Stretching zero-point energy of 1,3,5-trioxane

Consider the 6 bonds to hydrogen of 1,3,5-trioxane (SMILES C1OCOCO1), leaving out all other motion: 1, 2 and 3 are C–H (1.098 Å, a = 1.93 Å⁻¹); 4, 5 and 6 are C–H (1.115 Å, a = 2 Å⁻¹). With Δrᵢ a bond's extension and aᵢ its Morse parameter, let xᵢ = aᵢΔrᵢ ∈ ℝ, pᵢ = −i∂/∂xᵢ and yᵢ = 1 − exp(−xᵢ). Wilson's kinetic matrix and B3LYP/def2-SVP force constants, rounded and without couplings under 0.4%, give symmetric matrices g and f. In cm⁻¹, H = p·gp + y·fy, with

p·gp = 67.5(p₁² + p₂² + p₃²) + 72.5(p₄² + p₅² + p₆²) − 3.7(p₁p₄ + p₂p₅ + p₃p₆),
y·fy = 36700(y₁² + y₂² + y₃²) + 29800(y₄² + y₅² + y₆²) + 630(y₁y₄ + y₂y₅ + y₃y₆) + 270(y₄y₅ + y₄y₆ + y₅y₆).

Bound its lowest eigenvalue E. All claims are about this model, not about experiment.

Bounds, including any figure marked "at least", are rounded outwards (lower ones down, upper ones up); within lower bounds, ε and d·η/2 are rounded up, and the bonds' energies down. The percentages below come from the printed numbers.

Uncoupled, each bond would be a Morse oscillator with energy √(gᵢᵢfᵢᵢ) − gᵢᵢ/4, in all 3·1557.05321 + 3·1451.73894 = 9026.37645. Since |2gᵢⱼpᵢpⱼ| ≤ ε(gᵢᵢpᵢ² + gⱼⱼpⱼ²) for ε = |gᵢⱼ|/√(gᵢᵢgⱼⱼ), and likewise for f, paying for the cross terms leaves the shares (0.973, 0.973, 0.973, 0.973, 0.973, 0.973) of the gᵢᵢ and (0.99, 0.99, 0.99, 0.98, 0.98, 0.98) of the fᵢᵢ. So E ≥ 3·1528.33 + 3·1417.67 = 8838, and with one quantum in bond 4 the next level is at least 11567.54.

Completing a square with any vector field F(x) gives p·gp ≥ div F − F·g⁻¹F. Take F = N(y − η) for a matrix N with diagonal d, so that div F = Σdᵢ(1 − yᵢ), and put η = f⁻¹d/2. What remains is a quadratic form, and

E ≥ tr N − d·η/2 whenever f − Nᵀg⁻¹N ⪰ 0.

For N = diag(1560.8, 1560.8, 1560.8, 1453.4, 1453.4, 1453.4) that matrix has the pivots 584, 584, 584, 139, 7.20, 5.44, and E ≥ 9042.6 − 101.51. The choice N = √(gf) makes the matrix vanish. Its trace is half the sum of the harmonic frequencies 2929.5, 2929.5, 2949.1, 3150.4, 3150.4, 3150.7, which before their rounding is at least 9129.878. It has d = (1573.69, 1573.69, 1573.69, 1469.60, 1469.60, 1469.60) and η = (0.0212, 0.0212, 0.0212, 0.0242, 0.0242, 0.0242), whose unrounded values give d·η/2 ≤ 103.497.

From above, take the product of exp(−bᵢ(1 − mᵢ)xᵢ + bᵢyᵢ), with b = (23.32, 23.32, 23.32, 20.27, 20.27, 20.27) and means ⟨y⟩ = m = (0.0212, 0.0212, 0.0212, 0.0242, 0.0242, 0.0242). Its energy is 4462.11 (kinetic) + 4462.45 (variances) + 103.28 (m·fm). Ritz's method multiplies it by polynomials in y. Each distance below is to the best opposite bound, 9026.393702 or 9026.393704, relative to the anharmonic correction 103.497.

method | bound | distance | time
N diagonal | ≥ 8941.09 | 82% | 40 ms
N on bonds that meet (12 entries) | ≥ 9016.6 | 9.5% | 20 ms
N full (36 entries) | ≥ 9026.381 | 0.012% | 10 ms
degree 0 (1 function) | ≤ 9027.9 | 1.5% | 40 ms
degree 2 (28 functions) | ≤ 9026.417 | 0.023% | 30 ms
degree 4 (210 functions) | ≤ 9026.393732 | 2.9×10⁻⁵% | 60 ms
degree 6 (924 functions) | ≤ 9026.393704 | 1.9×10⁻⁶% | 50 ms

Temple's inequality, with the variance 0.002115 at degree 6 and the next level's bound 11567.54, gives E ≥ 9026.393702. That beats the full N. So 9026.393702 ≤ E ≤ 9026.393704 for 1,3,5-trioxane, and the uncoupled value is too low by at least 0.017.

Forcing some entries of N to zero, and maximizing its trace again, shows what the 4 kinds of pair with the largest |NᵢⱼNⱼᵢ| are worth; the loss is the fall in the lower bound. Couplings are relative to the geometric mean of the diagonal, and the correlation of the y's is the Ritz state's.

pairs | bonds | in g | in f | correlation | loss
(1,4) (2,5) (3,6) | C–H, C–H | −0.026 | 0.010 | −0.018 | 75
(4,5) (4,6) (5,6) | C–H, C–H | 0 | 0.005 | −0.002 | 9.5
(1,5) (1,6) (2,4) (2,6) (3,4) (3,5) | C–H, C–H | 0 | 0 | 3×10⁻⁵ | <0.3
(1,2) (1,3) (2,3) | C–H, C–H | 0 | 0 | −4×10⁻⁷ | <0.3

For other masses, recalculate the full N, and the Ritz value at degree 6 with b and m adapted to the new g. A deuteron on bond 1 makes g₁₁ = 36.37 and 8615.297 ≤ E ≤ 8615.311. A deuteron on bond 4 makes g₄₄ = 39.07 and 8643.554 ≤ E ≤ 8643.567. In this model deuterium therefore prefers bond 1 (C–H), by at least 28 cm⁻¹.

Gaps and ratios use the printed bounds unless stated. Intermediate decimals and uncertified values are each rounded from full precision. The final lower bound is from Temple's inequality.